Free energy of the spin-½ Ising antiferromagnet in a tilted field on the Cairo pentagonal lattice at T = 3

The infinite Cairo pentagonal lattice has sites A to F in each cell (x,y). The bonds are A–B, A–C, A–E(0,−1), B–C(1,0), B–D, B–F(0,−1), C–E, D–E, D–F, E–F(−1,0) and their translates, where a bare letter means cell 0. Each site has Pauli matrices X, Y, Z, and H is the sum of ZᵢZⱼ over bonds and −Xᵢ − Zᵢ over sites. Bound f = −T ln tr e^(−H/T) per site.

Bounds are rounded outwards (lower ones down, upper ones up). Gaps and their scale Δ come from the printed numbers, and Δ is rounded up.

Cover the lattice with copies of a tile of N sites. The product of their Gibbs states gives Nf ≤ −T ln tr e^(−H_tile/T) + ⟨cut bonds⟩ (Gibbs–Bogoliubov). For a lower bound, put bonds related by H's symmetries in one class, and divide each coupling in the tile by the share of its class that the tiles keep. H is then the mean of that tiling's symmetric images, and as f is concave in H, Nf is at least the scaled tile's free energy.

The tile 1 = F(−1,0), 2 = A, 3 = B, 4 = C, 5 = D, 6 = E has the trace e^(2.81) + e^(2.43) + e^(2.39) + e^(2.06) + e^(1.91) + … ≈ 143.5, and the cut bonds add 0.140, so f ≤ −2.4598. Scaling 2–3, 3–5, 1–6, 4–6, 5–6 by 8/5 and 2–4 by 2 makes the trace e^(3.48) + e^(3.14) + e^(3.01) + e^(2.77) + e^(2.63) + … ≈ 225.63, so f ≥ −2.7095.

Now order the sites by y, then x, then letter. Give each a shield, a few earlier sites, and let h be its bonds to earlier sites plus its field. By strong subadditivity, f is at least the mean over sites of ⟨h⟩ − T[S(site and shield) − S(shield)]. Each term alone is at least −T ln λmax(R), where R is e^(−h/T) traced over the site.
A has the earlier neighbour E(0,−1), and R has eigenvalues 2.112, 2.582. Its shield then grows by F(0,−1), B(−1,0).
B has the earlier neighbours A, F(0,−1), and R has eigenvalues 2.226 (×3), 3.218. Its shield then grows by F(−1,0).
C has the earlier neighbours A, B(−1,0), and R has eigenvalues 2.226 (×3), 3.218. Its shield then grows by F(−1,0).
D has the earlier neighbour B, and R has eigenvalues 2.112, 2.582. Its shield then grows by F(−1,0), C.
E has the earlier neighbours D, C, F(−1,0), and R has eigenvalues 2.112 (×3), 2.582 (×4), 4.206.
F has the earlier neighbour D, and R has eigenvalues 2.112, 2.582. Its shield then grows by E, B.
So −(1/2) ln(2.582 × 3.218 × 3.218 × 2.582 × 4.206 × 2.582) gives f ≥ −3.31. The Markov entropy decomposition instead minimizes that mean over density matrices that agree wherever their images under H's symmetries overlap, with shields grown to k sites. Its gap to the best tiling's f ≤ −2.4598 is given relative to Δ = 0.487, the most that the best lower bound lets f lie below −T ln 2.
k | unknown averages | f ≥ | gap/Δ | time
1 | 120 | −2.7072 | 51% | 0.3 s
2 | 153 | −2.5802 | 25% | 0.2 s
3 | 509 | −2.5663 | 22% | 0.7 s

These are some uncertified averages in the density matrices that attain those bounds.
average | k = 1 | k = 2 | k = 3
⟨ZZ⟩ on A, B | −0.443 | −0.307 | −0.276
⟨ZZ⟩ on A, C | −0.416 | −0.255 | −0.257
⟨X⟩ on A | 0.261 | 0.288 | 0.289
⟨Z⟩ on A | 0.133 | 0.164 | 0.165
⟨X⟩ on B | 0.259 | 0.279 | 0.284
⟨Z⟩ on B | 0.079 | 0.063 | 0.069
⟨ZZ⟩ on A, F(0,−1) | 0.931 | 0.185 | 0.094
⟨ZZ⟩ on E(0,−1), F(0,−1) | 0.902 | 0.112 | 0.100
⟨ZZ⟩ on D, F(−1,0) | 0.930 | 0.297 | 0.139

With translations as the only lattice symmetry, k = 2 gives −2.6656. For comparison, the high-temperature series −T ln 2 − (11/6)T⁻¹ + (5/3)T⁻² − (107/36)T⁻³ is no bound. It is set beside the bounds on f here.
T | k = 2 ≥ | tiles ≤ | series
12 | −8.462 | −8.432 | −8.461
6 | −4.433 | −4.373 | −4.432
3 | −2.581 | −2.459 | −2.615
3/2 | −1.862 | −1.658 | −2.402
3/4 | −1.652 | −1.385 | −7.047